Raising a lower bound with T1 and T2 operators, a few at a time: one C–N σ bond and one N–H σ bond of aminoacetonitrile with its N1–H6 bond stretched to 2.00 Å

Aminoacetonitrile (C₂H₄N₂, SMILES NCC#N, with its heavy atoms numbered from the left), with its N1–H6 bond stretched from 1.01 to 2.00 Å. Bond lengths in Å: N1–C2 1.46. We keep 4 electrons in 4 localized RHF/6-31G orbitals, and freeze the other 26. Filled in the mean field: 1 = σ(N1–C2), 2 = σ(N1–H6). Empty: 3 = σ*(N1–H6), 4 = σ*(N1–C2).

Let a_p and b_p remove an up and a down electron from orbital p, and E_pq = a_p†a_q + b_p†b_q. Then H = Σ h_pq E_pq + ½ Σ (pq|rs) (E_pq E_rs − δ_qr E_ps) is defined by these rounded integrals, with h_pq = h_qp and (pq|rs) = (qp|rs) = (rs|pq). Any others are set to zero. That can drop small repulsion integrals, apart from their mean field, which we add to h. With that and the rounding, this H is only a model of the active space. Energies are in millihartree.
h11 = −2361, h22 = −1637, h33 = −1479, h44 = −1330, h12 = −65, h13 = −20, h14 = −196, h23 = −313, h24 = −25, h34 = −23
(11|11) = 731, (11|22) = 385, (11|33) = 400, (11|44) = 665, (22|22) = 465, (22|33) = 479, (22|44) = 366, (33|33) = 524, (33|44) = 385, (44|44) = 658
(12|12) = 23, (13|13) = 22, (14|14) = 170, (23|23) = 187, (24|24) = 14, (34|34) = 19
(11|12) = 3, (11|13) = −6, (11|14) = 48, (11|23) = 156, (11|24) = 22, (11|34) = −7, (22|12) = 22, (22|13) = 17, (22|14) = 80, (22|23) = 22, (22|24) = −3, (33|12) = 16, (33|13) = 14, (33|14) = 95, (33|23) = 13, (33|24) = −6, (33|34) = −4, (44|12) = −3, (44|13) = −9, (44|14) = 21, (44|23) = 148, (44|24) = 18, (44|34) = −11
(12|13) = 21, (12|14) = 16, (12|23) = 8, (12|24) = 11, (12|34) = 16, (13|14) = 6, (13|23) = −2, (13|24) = 13, (13|34) = 18, (14|23) = 61, (14|24) = −11, (14|34) = −11, (23|24) = 6, (23|34) = −13, (24|34) = 14

E₀ is the lowest energy of this finite-basis H for 4 electrons with total spin 0. ⟨H⟩ is linear in the moments γ_pq = ⟨E_pq⟩ and Γ(pq|rs) = ⟨E_pq E_rs⟩ − δ_qr γ_ps, the spin-free one- and two-electron reduced density matrices (RDMs). As H is real, we can take the state to be real, with γ_pq = γ_qp and Γ(pq|rs) = Γ(rs|pq) = Γ(qp|sr). Minimizing ⟨H⟩ over all values of the moments that meet a chosen set of necessary conditions is a semidefinite program, and gives a lower bound (the variational 2-RDM method, or bootstrap).

Our operators are the excitations E_pq, the triplet excitations M_pq = √6 b_p†a_q, the singlet pairs S_pq = b_q a_p + b_p a_q, the triplet pairs T_pq = √6 a_q a_p, the hole pairs S† and T†, and c_p = √2 a_p and c†. The square roots only clear fractions. Averaging a state over all directions of its spin leaves γ and Γ unchanged, so we always do so, for trial states too. Then γ and Γ determine the averages of our operators' products, through ⟨a_p†a_q⟩ = γ_pq/2, ⟨a_p†b_r†b_s a_q⟩ = [2Γ(pq|rs) + Γ(ps|rq)]/6 and ⟨a_p†a_r†a_s a_q⟩ = [Γ(pq|rs) − Γ(ps|rq)]/6, and the same with a and b exchanged.

The N-representability conditions that we impose are:
- Sum rules, two for the number of electrons and one for the total spin: Σ γ_pp = 4, Σ_r Γ(pq|rr) = 3γ_pq and Σ_r Γ(pr|rq) = 0.
- The square O†O has ⟨O†O⟩ ≥ 0 for every real combination O of the operators in a chosen basis, so that their moment matrix ⟨A†B⟩ is positive semidefinite. It has a block for each type of operator, and the constant 1 counts as type E. Complete blocks give the P (S, T), Q (S†, T†) and G (E, M) conditions.

For a cubic operator O, the three-body terms cancel in the anticommutator {O†, O} = O†O + OO†, which we take as its square. So ⟨{O†, O}⟩ ≥ 0 is one more condition on the same moments (Erdahl). Cubic operators in the basis get blocks of their own, with entries ⟨{A†, B}⟩. The blocks Ec and Ma hold the products E_pq c_r (spin 1/2) and M_pq a_r (spin 3/2), and if complete they give the T2 condition. Sc and Ta hold S_pq c_r (spin 1/2) and T_pq a_r (spin 3/2), and give T1. Not all are independent, as S_pq c_r + S_qr c_p + S_rp c_q = 0. As in the T2′ condition, block Ec can also take linear operators L′ and L″, through ⟨(O + L′)†(O + L′) + (O + L″)(O + L″)†⟩ ≥ 0.

This H is small enough to diagonalize, so we do that first. To make a trial state, we take the main kets of the exact lowest state, and optimize and round their amplitudes. This trial state, which we don't normalize, gives an upper bound. In its kets, pq creates the singlet pair a_p†b_q† + a_q†b_p†, and pp creates a_p†b_p†.
ψ = 500|11 22⟩ − 183|11 33⟩ − 43|22 44⟩ + 17|33 44⟩ − 11|11 34⟩ + 10|12 34⟩ − 5|12 33⟩ − 5|14 23⟩ − 4|11 23⟩ − 4|12 44⟩ − 4|22 33⟩ − 3|11 24⟩ − 3|11 44⟩ + 3|14 33⟩ − 3|22 34⟩ − 2|13 22⟩ + 2|13 44⟩ + 2|24 33⟩
Its energy is U ≈ −5395.097, and its correlation energy, counted from its first ket, is 89. The orbitals hold 1.98, 1.76, 0.24 and 0.02 electrons. By the gap we mean U minus the lower bound, and by a gain or loss a rise or fall of the lower bound. We also use E₀ to judge our progress and decide when to stop.

We start with every linear and quadratic operator in the basis. The bound is then −5396.999.

At each step we look for single operators or small groups that would rule out the current minimizer, and shortlist them, mainly by cheap estimates that use ψ. We try each candidate by solving again, and keep the one that raises the bound most per operator. Those that we show or work through are picked afterwards: the winner, and a sample that favours large gains and violations. Choices are made before rounding, and ties or very near ties are broken arbitrarily. Gains, losses and computed bounds follow from the rounded gaps, so a very small gain or loss shows as zero. Moments, matrix entries, weights and other diagnostics are each rounded from unrounded values, so they can disagree in the last digits, or show as zero when small. Numbers are computed in floating point unless they are called proved. Proved bounds are rounded outwards, and the windows between them come from the printed numbers, as do percentages. By the minimizer we mean the optimal moments, taken near their analytic centre if they aren't unique.

The dual solution is a certificate: it writes ⟨H⟩ as the bound plus nonnegative terms, such as weighted squares. A term's slack is its value in ψ, so the slacks add up to the gap and show where the bound, or ψ, falls short. In a tight certificate, an operator's square can therefore have a large weight only if the operator nearly annihilates ψ. A certificate's split into squares isn't unique, so squares that we quote in different places can come from different splits. If a square averages to −v at the minimizer, forcing it up to zero should raise the bound by about kv²/2, where k is its stiffness. A new operator often gains more than that, since it allows other squares too. One extra solve gives the stiffness of every square: 1/k = gᵀ(∇²Φ)⁻¹g, where g is the gradient of that average with respect to the independent moments, and Φ = −μ Σ log det is the interior-point solver's barrier, summed over the blocks and scalar inequalities, at the central path's point with μ = gap/200.

Step 1. The gap is 1.902. We try 22 candidates, and show 9.
(a) The minimizer has Γ(12|34) = −0.054 (−0.039 in ψ; coefficient 32 in ⟨H⟩, counting every term with this moment) and Γ(14|41) = 0.0006 (−0.0007 in ψ; coefficient 170 in ⟨H⟩). For A = M11a4 and B = M21a3,
⟨{A†, A}⟩ = 3γ11 − 3Γ(11|11) − Γ(11|44) − 2Γ(14|41) = 0.0002
⟨{A†, B}⟩ = −2Γ(12|34) − Γ(14|32) = 0.069, ⟨{B†, B}⟩ = 3γ22 − 2Γ(11|22) + Γ(11|33) − Γ(12|21) − Γ(13|31) − 2Γ(22|33) − Γ(23|32) = 0.73
So O = A − 0.1B has ⟨{O†, O}⟩ = −0.0063, against 0.0034 in ψ.
Adding M11a4 and M21a3 would give the enlarged matrix the lowest eigenvalue −0.0062, whose eigenvector's square has stiffness 21000, which suggests a gain of 0.40. They gain 0.330, though neither helps alone.
(b) The minimizer has Γ(12|34) = −0.054 (−0.039 in ψ; coefficient 32 in ⟨H⟩). For A = M22a3 and B = M12a4,
⟨{A†, A}⟩ = 3γ22 − 3Γ(22|22) − Γ(22|33) − 2Γ(23|32) = 0.0002
⟨{A†, B}⟩ = −2Γ(12|34) − Γ(14|32) = 0.069, ⟨{B†, B}⟩ = 3γ11 − 2Γ(11|22) − 2Γ(11|44) − Γ(12|21) − Γ(14|41) + Γ(22|44) − Γ(24|42) = 0.73
So O = A − 0.1B has ⟨{O†, O}⟩ = −0.0063, against 0.0035 in ψ.
Adding M12a4 and M22a3 would give eigenvalue −0.0063 and stiffness 23000, so we expect 0.46. They gain 0.335, though neither helps alone.
(c) The minimizer has Γ(12|34) = −0.054 (−0.039 in ψ; coefficient 32 in ⟨H⟩). For A = S12c3, B = S22c4 and C = S33c4,
⟨{A†, A}⟩ = 4 − 2γ11 − 2γ22 − 2γ33 + 2Γ(11|22) + Γ(11|33) + 2Γ(12|21) + Γ(22|33) = 0.004
⟨{A†, B}⟩ = 2Γ(12|34) = −0.108, ⟨{B†, B}⟩ = 8 − 8γ22 − 4γ44 + 4Γ(22|22) + 4Γ(22|44) = 0.976
⟨{A†, C}⟩ = −2Γ(13|24) − 2Γ(14|23) = 0.246, ⟨{B†, C}⟩ = 4Γ(23|23) = −2.59, ⟨{C†, C}⟩ = 8 − 8γ33 − 4γ44 + 4Γ(33|33) + 4Γ(33|44) = 7.01
So O = A + 0.5B + 0.14C has ⟨{O†, O}⟩ = −0.016, against 0.0075 in ψ.
Adding S12c3, S22c4 and S33c4 would give eigenvalue −0.012 and stiffness 7000, so we expect 0.50. They gain 0.462, though none of them helps alone.
Gains from other candidates: E31c4 → 0.005; E42c3 → 0.019; M11a4, M12a3 and M21a3 → 0.500; M22a3 and M41a2 → 0.220; S12c3 and S22c4 → 0.256; S24c1 → 0.050.
We keep M12a4 and M22a3. To see why M22a3 and M12a4 go together, note that (M22a3)†|12 34⟩ = −(M12a4)†|11 33⟩. These kets have amplitudes 10 and −183 in ψ, so they cancel in the adjoint of M22a3 − 0.055 M12a4. Its square averages to 0.0025 in ψ, against 0.0053 for M22a3 alone. The new certificate has M12a4 in the square of M22a3 − 0.08 M12a4, with weight 83, and its cross terms with M12a4 supply 27 of the coefficient 32 of Γ(12|34) in ⟨H⟩.

Step 2. The gap is 1.567. We try 30 candidates, and show 8.
Terms with most slack, taking at most one from each block: the square of M33 − 0.39 M14 + 0.37 M44 + 0.37 M22 + … with weight 79 has 0.30; the square of E22 + E33 − 0.55 E14 − 2.01 + … with weight 248 has 0.27.
(a) The minimizer has Γ(12|34) = −0.049 (−0.039 in ψ; coefficient 32 in ⟨H⟩). For A = M22a3, B = M12a4 and C = M41a2,
⟨{A†, A}⟩ = 3γ22 − 3Γ(22|22) − Γ(22|33) − 2Γ(23|32) = 0.0049
⟨{A†, B}⟩ = −2Γ(12|34) − Γ(14|32) = 0.060, ⟨{B†, B}⟩ = 3γ11 − 2Γ(11|22) − 2Γ(11|44) − Γ(12|21) − Γ(14|41) + Γ(22|44) − Γ(24|42) = 0.73
⟨{A†, C}⟩ = 2Γ(13|24) + Γ(14|23) = −0.138, ⟨{B†, C}⟩ = 3Γ(14|14) = −0.53, ⟨{C†, C}⟩ = 3γ44 + Γ(11|22) − 2Γ(11|44) − Γ(12|21) − Γ(14|41) − 2Γ(22|44) − Γ(24|42) = 5.25
So O = A − 0.07B + 0.02C has ⟨{O†, O}⟩ = −0.0019, against 0.0017 in ψ.
Adding M41a2 would give eigenvalue −0.0018 and stiffness 230000, so we expect 0.37. It gains 0.146.
(b) The minimizer has Γ(12|12) = 0.016 (0.006 in ψ; coefficient 23 in ⟨H⟩). For A = M21a4, B = M22a3 and C = M12a4,
⟨{A†, A}⟩ = 3γ22 − 2Γ(11|22) + Γ(11|44) − Γ(12|21) − Γ(14|41) − 2Γ(22|44) − Γ(24|42) = 0.0007
⟨{A†, B}⟩ = Γ(12|43) − Γ(13|42) = −0.0003, ⟨{B†, B}⟩ = 3γ22 − 3Γ(22|22) − Γ(22|33) − 2Γ(23|32) = 0.005
⟨{A†, C}⟩ = −3Γ(12|12) = −0.048, ⟨{B†, C}⟩ = −2Γ(12|34) − Γ(14|32) = 0.060, ⟨{C†, C}⟩ = 3γ11 − 2Γ(11|22) − 2Γ(11|44) − Γ(12|21) − Γ(14|41) + Γ(22|44) − Γ(24|42) = 0.73
So O = A − 0.7B + 0.1C has ⟨{O†, O}⟩ = −0.0071, against 0.0035 in ψ.
Adding M21a4 would give eigenvalue −0.0051 and stiffness 15000, so we expect 0.20. It gains 0.209.
Gains from other candidates: M11a2 → 0.002; M23a4, M32a3 and M41a3 → 0.309; M32a3 and M41a3 → 0.059; M33a4 → 0.003; M41a4 → 0.026; S13c2 and S22c3 → 0.111.
We keep M21a4, which takes two electrons from σ(N1–C2) and σ*(N1–C2) and puts one into σ(N1–H6). Since M21a4 takes an electron from the nearly empty σ*(N1–C2), and its adjoint puts an electron into the nearly full σ(N1–C2), both nearly annihilate ψ, and its square averages to only 0.0034 there. The new certificate has M21a4 in the square of M22a3 − 0.54 M21a4 − 0.1 M12a4, with weight 76.

Step 3. The gap is 1.358. We try 28 candidates, and show 9.
(a) The minimizer has Γ(34|43) = −0.006 (0.001 in ψ; coefficient 19 in ⟨H⟩) and Γ(12|34) = −0.053 (−0.039 in ψ; coefficient 32 in ⟨H⟩). For A = S34c1, B = S44c2 and C = S22c1,
⟨{A†, A}⟩ = 4 − 2γ11 − 2γ33 − 2γ44 + Γ(11|33) + Γ(11|44) + 2Γ(33|44) + 2Γ(34|43) = 0.007
⟨{A†, B}⟩ = 2Γ(12|34) = −0.106, ⟨{B†, B}⟩ = 8 − 4γ22 − 8γ44 + 4Γ(22|44) + 4Γ(44|44) = 0.97
⟨{A†, C}⟩ = 4Γ(23|24) = −0.16, ⟨{B†, C}⟩ = −4Γ(14|24) = −0.06, ⟨{C†, C}⟩ = 8 − 4γ11 − 8γ22 + 4Γ(11|22) + 4Γ(22|22) = 7.01
So O = A + 0.1B + 0.02C has ⟨{O†, O}⟩ = −0.0083, against 0.0034 in ψ.
Adding S22c1, S34c1 and S44c2 would give eigenvalue −0.0084 and stiffness 7300, so we expect 0.26. They gain 0.127, though none of them helps alone.
(b) The minimizer has γ33 = 0.2418 (0.2397 in ψ) and Γ(22|33) = 0.0020 (0.0034 in ψ). For A = S22c3 and B = S33c4,
⟨{A†, A}⟩ = 8 − 8γ22 − 4γ33 + 4Γ(22|22) + 4Γ(22|33) = 0.0004
⟨{A†, B}⟩ = −4Γ(23|24) = 0.16, ⟨{B†, B}⟩ = 8 − 8γ33 − 4γ44 + 4Γ(33|33) + 4Γ(33|44) = 7.01
So O = A − 0.02B has ⟨{O†, O}⟩ = −0.0032, against 0.0013 in ψ.
Adding S22c3 and S33c4 would give eigenvalue −0.0031 and stiffness 26000, so we expect 0.12. They gain 0.081, though neither helps alone.
(c) The minimizer has Γ(12|34) = −0.053 (−0.039 in ψ; coefficient 32 in ⟨H⟩). For A = M22a3, B = M12a4 and C = M41a2,
⟨{A†, A}⟩ = 3γ22 − 3Γ(22|22) − Γ(22|33) − 2Γ(23|32) = 0.0064
⟨{A†, B}⟩ = −2Γ(12|34) − Γ(14|32) = 0.068, ⟨{B†, B}⟩ = 3γ11 − 2Γ(11|22) − 2Γ(11|44) − Γ(12|21) − Γ(14|41) + Γ(22|44) − Γ(24|42) = 0.72
⟨{A†, C}⟩ = 2Γ(13|24) + Γ(14|23) = −0.157, ⟨{B†, C}⟩ = 3Γ(14|14) = −0.52, ⟨{C†, C}⟩ = 3γ44 + Γ(11|22) − 2Γ(11|44) − Γ(12|21) − Γ(14|41) − 2Γ(22|44) − Γ(24|42) = 5.26
So O = A − 0.1B + 0.02C has ⟨{O†, O}⟩ = −0.0021, against 0.0033 in ψ.
Adding M41a2 would give eigenvalue −0.0023 and stiffness 100000, so we expect 0.26. It gains 0.149.
Gains from other candidates: M11a4 → 0.050; M12a3 → 0.023; M23a4, M31a3 and M32a4 → 0.205; M31a2 → 0.174; M43a4 → 0.013; S13c4 → 0.002.
We keep M31a2, which takes two electrons from σ(N1–C2) and σ(N1–H6) and puts one into σ*(N1–H6). Note that M21a4|11 34⟩ = −M31a2|11 22⟩. These kets have amplitudes −11 and 500 in ψ, so they cancel in M21a4 − 0.022 M31a2. Its square averages to 0.00093 in ψ, against 0.0034 for M21a4 alone. The new certificate has M31a2 in the square of M21a4 + 0.5 M22a3 − 0.03 M31a2 + …, with weight 98.

Step 4. The gap is 1.184. We try 28 candidates, and show 7.
(a) The minimizer has γ23 = −0.0081 (−0.0091 in ψ; coefficient −626 in ⟨H⟩) and Γ(12|43) = −0.0019 (−0.0004 in ψ; coefficient 32 in ⟨H⟩). For A = M21a4, B = M22a3, C = M31a4 and D = M31a2,
⟨{A†, A}⟩ = 3γ22 − 2Γ(11|22) + Γ(11|44) − Γ(12|21) − Γ(14|41) − 2Γ(22|44) − Γ(24|42) = 0.00331
⟨{A†, B}⟩ = Γ(12|43) − Γ(13|42) = −0.00121, ⟨{B†, B}⟩ = 3γ22 − 3Γ(22|22) − Γ(22|33) − 2Γ(23|32) = 0.0047
⟨{A†, C}⟩ = 3γ23 − 2Γ(11|23) − Γ(12|31) − 2Γ(23|44) − Γ(24|43) = −0.00019, ⟨{B†, C}⟩ = 0, ⟨{C†, C}⟩ = 3γ33 − 2Γ(11|33) + Γ(11|44) − Γ(13|31) − Γ(14|41) − 2Γ(33|44) − Γ(34|43) = 0.0039
⟨{A†, D}⟩ = −3Γ(23|24) = 0.1102, ⟨{B†, D}⟩ = 3Γ(13|23) = 0.042, ⟨{C†, D}⟩ = Γ(11|24) − Γ(12|41) − Γ(23|34) − 2Γ(24|33) = −0.058, ⟨{D†, D}⟩ = 3γ33 + Γ(11|22) − 2Γ(11|33) − Γ(12|21) − Γ(13|31) − 2Γ(22|33) − Γ(23|32) = 5.24
So O = A + 0.5B − 0.3C − 0.03D has ⟨{O†, O}⟩ = −0.00046, against 0.00076 in ψ.
Adding M31a4 would give eigenvalue −0.00034 and stiffness 160000, so we expect 0.009. It gains 0.024.
(b) The minimizer has γ13 = −0.018 (−0.007 in ψ; coefficient −40 in ⟨H⟩). For A = S13c4, B = S11c4 and C = S22c4,
⟨{A†, A}⟩ = 4 − 2γ11 − 2γ33 − 2γ44 + 2Γ(11|33) + Γ(11|44) + 2Γ(13|31) + Γ(33|44) = −0.0002
⟨{A†, B}⟩ = −4γ13 + 4Γ(11|13) + 2Γ(13|44) = 0.0037, ⟨{B†, B}⟩ = 8 − 8γ11 − 4γ44 + 4Γ(11|11) + 4Γ(11|44) = 0.005
⟨{A†, C}⟩ = 4Γ(12|32) = −0.032, ⟨{B†, C}⟩ = 4Γ(12|12) = 0.04, ⟨{C†, C}⟩ = 8 − 8γ22 − 4γ44 + 4Γ(22|22) + 4Γ(22|44) = 0.98
So O = A − 0.6B + 0.05C has ⟨{O†, O}⟩ = −0.0060, against 0.0024 in ψ.
Adding S11c4, S13c4 and S22c4 would give eigenvalue −0.0041 and stiffness 4100, so we expect 0.034. They gain 0.031, and separately they gain 0.000, 0.000 and 0.000.
Gains from other candidates: M11a4 → 0.015; M21a3 and M22a4 → 0.232; M31a3 → 0.010; M41a2 → 0.231; M43a4 → 0.017.
We keep M41a2, which takes two electrons from σ(N1–C2) and σ(N1–H6) and puts one into σ*(N1–C2). Note that M22a3|12 34⟩ = −M41a2|11 22⟩. These kets have amplitudes 10 and 500 in ψ, so they cancel in M22a3 + 0.02 M41a2. Its square averages to 0.0031 in ψ, against 0.0053 for M22a3 alone. The new certificate has M41a2 in the square of M22a3 − 0.13 M21a4 − 0.06 M12a4 + 0.017 M41a2 + …, with weight 140, and its cross terms with M41a2 supply 9.4 of the coefficient 26 of Γ(13|24) in ⟨H⟩.

Step 5. The gap is 0.953. We try 25 candidates, and show 9.
Slack in each block or other part of the certificate, leaving out any that rounds to zero: E 0.55, M 0.11, S 0.05, S† 0.05, T 0.01, T† 0.01, Ma 0.17.
Terms with most slack: the square of E23 − 0.79 E33 − 0.78 E22 + 1.58 + … with weight 170 has 0.32; the square of M22a3 + 0.13 M21a4 − 0.05 M12a4 + … with weight 137 has 0.11; the square of M14 − 0.48 M33 − 0.34 M23 − 0.15 M44 + … with weight 40 has 0.08.
add | lowest eigenvector of the enlarged matrix | eigenvalue −v | eigenvector's square in ψ | k | kv²/2 | gain
M11a2 | 0.9 M21a4 + 0.4 M11a2 + 0.3 M22a3 + … | −0.00052 | 0.00054 | 6600 | 0.001 | 0.003
M11a3 | 0.8 M11a3 − 0.4 M21a4 − 0.4 M22a3 + 0.08 M12a4 + … | −0.0036 | 0.0014 | 2500 | 0.016 | 0.026
M21a3 | M22a3 + 0.2 M21a3 − 0.1 M31a2 − 0.06 M12a4 + … | −0.0013 | 0.00072 | 14000 | 0.012 | 0.037
M21a3, M22a4 | 0.8 M22a4 + 0.5 M21a3 + 0.2 M22a3 − 0.2 M31a2 + … | −0.0059 | 0.00093 | 3000 | 0.052 | 0.169
M23a4 | 0.7 M22a3 − 0.7 M21a4 − 0.06 M12a4 + 0.017 M23a4 + … | −0.0014 | 0.00072 | 38000 | 0.037 | 0.080
M32a4 | 0.7 M22a3 − 0.7 M21a4 − 0.06 M12a4 + 0.05 M32a4 + … | −0.0018 | 0.00077 | 32000 | 0.052 | 0.108
M41a4 | 0.7 M21a4 − 0.5 M41a4 − 0.4 M22a3 + 0.06 M12a4 + … | −0.0025 | 0.0012 | 6100 | 0.019 | 0.097
M42a3 | 0.8 M22a3 + 0.5 M21a4 + 0.3 M42a3 + … | −0.00039 | 0.00091 | 14000 | 0.001 | 0.013
S22c4, S23c1, S33c4 | 0.9 S23c1 − 0.3 S22c4 − 0.1 S33c4 | −0.0031 | 0.0023 | 7500 | 0.036 | 0.046
We keep M32a4, which takes two electrons from σ(N1–H6) and σ*(N1–C2) and puts one into σ*(N1–H6).

Step 6. The gap is 0.845. We try 25 candidates, and show 10.
add | eigenvector | −v | in ψ | k | kv²/2 | gain
M11a3 | 0.8 M11a3 − 0.5 M21a4 − 0.4 M22a3 + 0.08 M12a4 + … | −0.0053 | 0.0014 | 2000 | 0.028 | 0.038
M11a4 | 0.7 M22a3 + 0.7 M11a4 − 0.04 M21a4 − 0.03 M12a4 + … | −0.0011 | 0.00034 | 34000 | 0.021 | 0.070
M21a2 | 0.7 M21a4 + 0.7 M21a2 − 0.2 M22a3 + 0.04 M12a4 + … | −0.0053 | 0.00054 | 2200 | 0.031 | 0.025
M21a3, M22a4 | 0.8 M22a4 + 0.5 M21a3 + 0.2 M21a4 + 0.2 M22a3 + … | −0.0071 | 0.00053 | 2200 | 0.055 | 0.150
M21a3, M22a4, M32a3 | 0.8 M22a4 + 0.5 M21a3 − 0.3 M32a3 + 0.2 M21a4 + … | −0.0080 | 0.0010 | 2100 | 0.067 | 0.225
M21a3, M22a4, M32a3, M33a4 | 0.7 M22a4 + 0.5 M21a3 − 0.3 M33a4 − 0.3 M32a3 + … | −0.0089 | 0.0012 | 2100 | 0.083 | 0.414
M21a3, M22a4, M33a4 | 0.7 M22a4 + 0.5 M21a3 − 0.3 M33a4 + 0.2 M21a4 + … | −0.0079 | 0.00055 | 2400 | 0.075 | 0.276
M31a4 | 0.9 M21a4 − 0.4 M31a4 + 0.03 M12a4 + … | −0.00082 | 0.00024 | 94000 | 0.032 | 0.060
M42a4 | 0.9 M21a4 − 0.4 M22a3 + 0.2 M42a4 + 0.05 M12a4 + … | −0.00030 | 0.00043 | 22000 | 0.001 | 0.004
S13c2, S33c2 | 0.8 S13c2 + 0.6 S33c2 | −0.0038 | 0.0011 | 2800 | 0.020 | 0.014
We keep M21a3, M22a4, M32a3 and M33a4. Note that M21a3|11 33⟩ = −M31a2|11 22⟩. These kets have amplitudes −183 and 500 in ψ, so they cancel in M21a3 − 0.37 M31a2. Its square averages to 0.031 in ψ, against 0.74 for M21a3 alone. The new certificate has M21a3 in the square of M33a4 − 0.66 M22a3 − 0.65 M22a4 − 0.46 M21a3 + 0.15 M31a2 + …, with weight 42, and its cross terms with M21a3 supply 26 of the coefficient 32 of Γ(12|33) in ⟨H⟩.

Step 7. The gap is 0.431. We try 22 candidates, and show 10.
Slack by part: E 0.147, M 0.093, S 0.055, S† 0.058, Ma 0.078.
add | eigenvector | −v | in ψ | k | kv²/2 | gain
M11a2, M11a4, M31a4 | 0.6 M31a4 − 0.6 M11a2 − 0.3 M33a4 + 0.3 M11a4 + … | −0.0054 | 0.00021 | 7700 | 0.11 | 0.130
M11a3 | 0.7 M11a3 − 0.6 M21a4 − 0.2 M32a3 − 0.1 M33a4 + … | −0.0034 | 0.00040 | 13000 | 0.075 | 0.079
M12a3 | 0.7 M12a3 + 0.4 M33a4 − 0.4 M22a4 − 0.2 M32a3 + … | −0.0050 | 0.00004 | 12000 | 0.15 | 0.096
M21a2 | 0.7 M21a2 − 0.4 M22a3 + 0.4 M21a4 + 0.3 M22a4 + … | −0.0030 | 0.00024 | 5400 | 0.024 | 0.027
M41a4 | 0.8 M21a4 − 0.4 M41a4 + 0.3 M33a4 + 0.2 M32a3 + … | −0.00050 | 0.00051 | 26000 | 0.003 | 0.009
M42a3 | 0.6 M33a4 − 0.5 M22a4 + 0.4 M21a4 + 0.3 M42a3 + … | −0.00017 | 0.00020 | 45000 | 0.001 | 0.005
M42a4 | 0.5 M32a3 + 0.5 M22a3 + 0.4 M42a4 + 0.3 M21a4 + … | −0.0016 | 0.00004 | 19000 | 0.024 | 0.018
M43a4 | 0.7 M43a4 − 0.7 M21a4 − 0.2 M32a3 − 0.1 M33a4 + … | −0.0032 | 0.00030 | 17000 | 0.087 | 0.079
S13c2, S14c3, S33c2 | 0.7 S33c2 + 0.6 S13c2 − 0.4 S14c3 | −0.0043 | 0.0010 | 6100 | 0.056 | 0.035
S14c3, S33c2 | 0.8 S33c2 − 0.5 S14c3 | −0.0011 | 0.0028 | 12000 | 0.007 | 0.008
We keep M12a3, which takes two electrons from σ(N1–H6) and σ*(N1–H6) and puts one into σ(N1–C2). Note that (M12a3)†|11 34⟩ = −(M12a4)†|11 33⟩. These kets have amplitudes −11 and −183 in ψ, so they cancel in the adjoint of M12a3 + 0.06 M12a4. Its square averages to 0.0014 in ψ, against 0.0035 for M12a3 alone. The new certificate has M12a3 in the square of M12a3 − 0.58 M22a4 − 0.42 M33a4 − 0.33 M22a3 + 0.09 M12a4 + …, with weight 58, and its cross terms with M12a3 supply −114 of the coefficient −130 of γ12 in ⟨H⟩.

Step 8. The gap is 0.335. We try 22 candidates.
Terms with most slack: the square of E14 + 0.18 E23 + 0.11 E32 − 0.11 + … with weight 533 has 0.10; the square of S33 − 0.5 S34 + 0.36 S22 − 0.17 S23 + … with weight 43 has 0.06.
As a check, we then solve for each operator not yet in block Ma, with these gains: M11a2 → 0.020; M11a3 → 0.045; M11a4 → 0.000; M13a4 → 0.033; M21a2 → 0.022; M23a4 → 0.016; M31a3 → 0.019; M31a4 → 0.044; M41a3 → 0.036; M41a4 → 0.013; M42a3 → 0.017; M42a4 → 0.020; M43a4 → 0.045.
The best of these is also the best of our candidates. We keep M11a3, which takes two electrons from σ(N1–C2) and σ*(N1–H6) and puts one into σ(N1–C2).

Step 9. The gap is 0.290. We try 21 candidates, and show 11.
Slack by part: E 0.144, M 0.005, S 0.058, S† 0.036, Ma 0.047.
(a) The minimizer has Γ(11|23) = −0.024 (−0.018 in ψ; coefficient 312 in ⟨H⟩) and Γ(13|22) = −0.018 (−0.014 in ψ; coefficient 34 in ⟨H⟩). For A = M21a2, B = M22a3, C = M21a3 and D = M31a2,
⟨{A†, A}⟩ = 3γ22 − Γ(11|22) − 2Γ(12|21) − 3Γ(22|22) = 0.0018
⟨{A†, B}⟩ = 2Γ(12|23) + Γ(13|22) = −0.0018, ⟨{B†, B}⟩ = 3γ22 − 3Γ(22|22) − Γ(22|33) − 2Γ(23|32) = 0.0058
⟨{A†, C}⟩ = Γ(11|23) − Γ(12|31) − 3Γ(22|23) = 0.0156, ⟨{B†, C}⟩ = −3Γ(12|22) + Γ(12|33) − Γ(13|32) = 0.0132, ⟨{C†, C}⟩ = 3γ22 − 2Γ(11|22) + Γ(11|33) − Γ(12|21) − Γ(13|31) − 2Γ(22|33) − Γ(23|32) = 0.747
⟨{A†, D}⟩ = 3γ23 − 2Γ(11|23) − Γ(12|31) − 3Γ(22|23) = 0.0557, ⟨{B†, D}⟩ = 3Γ(13|23) = 0.050, ⟨{C†, D}⟩ = −3Γ(23|23) = 1.932, ⟨{D†, D}⟩ = 3γ33 + Γ(11|22) − 2Γ(11|33) − Γ(12|21) − Γ(13|31) − 2Γ(22|33) − Γ(23|32) = 5.23
So O = A + 0.5B + 0.22C − 0.1D has ⟨{O†, O}⟩ = −0.0015, against 0.0017 in ψ.
Adding M21a2 would give eigenvalue −0.0035 and stiffness 3300, so we expect 0.020. It gains 0.036.
(b) The minimizer has Γ(13|33) = 0.0008 (0.0003 in ψ; coefficient 28 in ⟨H⟩). For A = M33a4, B = M31a4 and C = M23a4,
⟨{A†, A}⟩ = 3γ33 − 3Γ(33|33) − Γ(33|44) − 2Γ(34|43) = 0.0015
⟨{A†, B}⟩ = −3Γ(13|33) + Γ(13|44) − Γ(14|43) = −0.00137, ⟨{B†, B}⟩ = 3γ33 − 2Γ(11|33) + Γ(11|44) − Γ(13|31) − Γ(14|41) − 2Γ(33|44) − Γ(34|43) = 0.0022
⟨{A†, C}⟩ = 3γ23 − 3Γ(23|33) − 2Γ(23|44) − Γ(24|43) = −0.056, ⟨{B†, C}⟩ = −3Γ(13|23) = −0.050, ⟨{C†, C}⟩ = 3γ22 − 2Γ(22|33) − 2Γ(22|44) − Γ(23|32) − Γ(24|42) + Γ(33|44) − Γ(34|43) = 5.23
So O = A + 0.8B + 0.02C has ⟨{O†, O}⟩ = −0.0010, against 0.00077 in ψ.
Adding M23a4 and M31a4 would give eigenvalue −0.0035 and stiffness 1900, so we expect 0.012. They gain 0.063, and separately they gain 0.019 and 0.033.
Gains from other candidates: M13a4 → 0.028; M23a4 → 0.019; M23a4, M31a4 and M41a3 → 0.089; M23a4 and M41a3 → 0.064; M31a3 → 0.015; M31a4 → 0.033; M41a3 → 0.034; M41a4 → 0.008; M42a4 → 0.024.
We keep M21a2, which takes two electrons from σ(N1–C2) and σ(N1–H6) and puts one into σ(N1–H6). The new certificate has M21a2 in the square of M33a4 − 0.46 M21a2 − 0.34 M21a4 − 0.34 M22a3 + …, with weight 56.

In tables, O combines the new operators, and perhaps some already in the basis, so that its square has a negative average at the minimizer.

Steps 10 and 11, showing only what we keep:
step | gap | add | O | ⟨{O†, O}⟩ | in ψ | gain
10 | 0.254 | M31a4 | M31a4 + M33a4 − 0.8 M21a4 − 0.2 M21a3 + 0.08 M31a2 + 0.05 M32a4 | −0.0031 | 0.0016 | 0.066
11 | 0.188 | M13a4, M41a3, M42a4 | M33a4 − 0.7 M42a4 − 0.07 M41a3 + 0.06 M32a4 − 0.03 M21a3 + 0.02 M13a4 | −0.00058 | 0.0010 | 0.057

With 17 operators added, the bound is −5395.228 and the gap is 0.131. We stop here, because little is left to gain in this way.

To judge what completing one block would gain, we can add up kv²/2 over the negative eigenvectors that it would have at the last minimizer:
block | lowest eigenvalue | Σ kv²/2 | gain
Ec | −0.0019 | 0.10 | 0.100
Ma | −0.00040 | 0.005 | 0.010
Sc | −0.00046 | 0.004 | 0.010
Ta | 0 | 0 | 0.000
Completing every cubic block would leave a gap of 0.030.

To see which of the first 10 choices still matter, we take each out of the final basis in turn:
operators | gain when added | loss if removed now
M12a4, M22a3 | 0.335 | 0.098
M21a4 | 0.209 | 0.019
M31a2 | 0.174 | 0.072
M41a2 | 0.231 | 0.068
M32a4 | 0.108 | 0.023
M21a3, M22a4, M32a3, M33a4 | 0.414 | 0.355
M12a3 | 0.096 | 0.029
M11a3 | 0.045 | 0.044
M21a2 | 0.036 | 0.033
M31a4 | 0.066 | 0.019

A cheaper search takes the candidate with the highest score per operator at each step, without trying the others. Let −v be the lowest eigenvalue that the candidate's block would have at the minimizer, and s the average in ψ of that eigenvector's square. To offset the factors √6, we divide the violations in blocks Ma and Ta by 1.5 before comparing them. From the same start, each score picks up to 13 operators, and stops sooner if it finds no candidate that fits. These are its picks, and the gap after each:
By the violation v: S12c3, S22c4 and S33c4 → 1.440; S11c4 → 1.329; S13c2 → 1.133; S13c4 → 1.099; S33c2 → 1.047; S44c3 → 0.905; S11c3 → 0.685; S24c1 → 0.577; S14c3 → 0.506; S12c4 → 0.418; S22c1 → 0.269.
By the relative violation v/(v + s): S13c2 → 1.844; S22c3 → 1.770; S24c1 → 1.722; S14c3 → 1.697; S33c2 → 1.670; S11c2 → 1.599; S44c1 → 1.574; S23c4 → 1.545; S33c1 → 1.379; S13c4 → 0.975; S24c3 → 0.543; S33c4 → 0.362; S22c1 → 0.264.
By their product v²/(v + s): S12c3, S22c4 and S33c4 → 1.440; S11c4 and S13c2 → 1.133; S13c4 → 1.099; S33c2 → 1.047; S24c1 → 0.957; S44c3 → 0.758; S11c3 → 0.577; S14c3 → 0.506; S12c4 → 0.418; S22c1 → 0.269.
By the estimate kv²/2, capped at gap × v/(v + s): M11a4, M12a3 and M21a3 → 1.402; M12a4 → 1.254; M41a2 → 1.110; M22a3 → 0.953; M41a3 → 0.890; M31a2 → 0.772; M33a4 → 0.648; M11a2 → 0.591; M11a3 → 0.503; M13a4 → 0.437; M32a3 → 0.395.
The search above left 0.254 after 13 operators.

The sum-of-squares certificate for the conditions that we chose, rounded to rational numbers and verified in exact arithmetic, proves E₀ ≥ −5395.228. These are some of its main squares:
weight | operator | slack
80 | S22† + 0.4 S12† + 0.36 S33† + 0.11 S14† + … | 0.037
160 | M33a4 + 0.37 M22a4 + 0.27 M22a3 − 0.13 M21a4 + … | 0.001
108 | M11a3 − 0.46 M12a3 − 0.33 M21a4 + 0.32 M22a4 + … | 0.008
69 | M42a4 + 0.82 M21a2 + 0.56 M31a4 − 0.13 M22a3 + … | 0.005
35 | M12a3 − 0.73 M32a3 − 0.68 M22a3 + 0.4 M21a2 + … | 0.001
28 | M31a4 − 0.77 M22a3 − 0.7 M32a3 − 0.53 M21a2 + … | 0.001
Since M31a4 takes an electron from the nearly empty σ*(N1–C2), and its adjoint puts an electron into the nearly full σ(N1–C2), both nearly annihilate ψ, and its square averages to only 0.0017 there.

With the trial state, we have proved −5395.228 ≤ E₀ ≤ −5395.096, a window of 0.132, or 0.15% of ψ's correlation energy. Our earlier diagonalization gave E₀ ≈ −5395.126, so the lower bound is off by 0.102 and the upper by 0.030.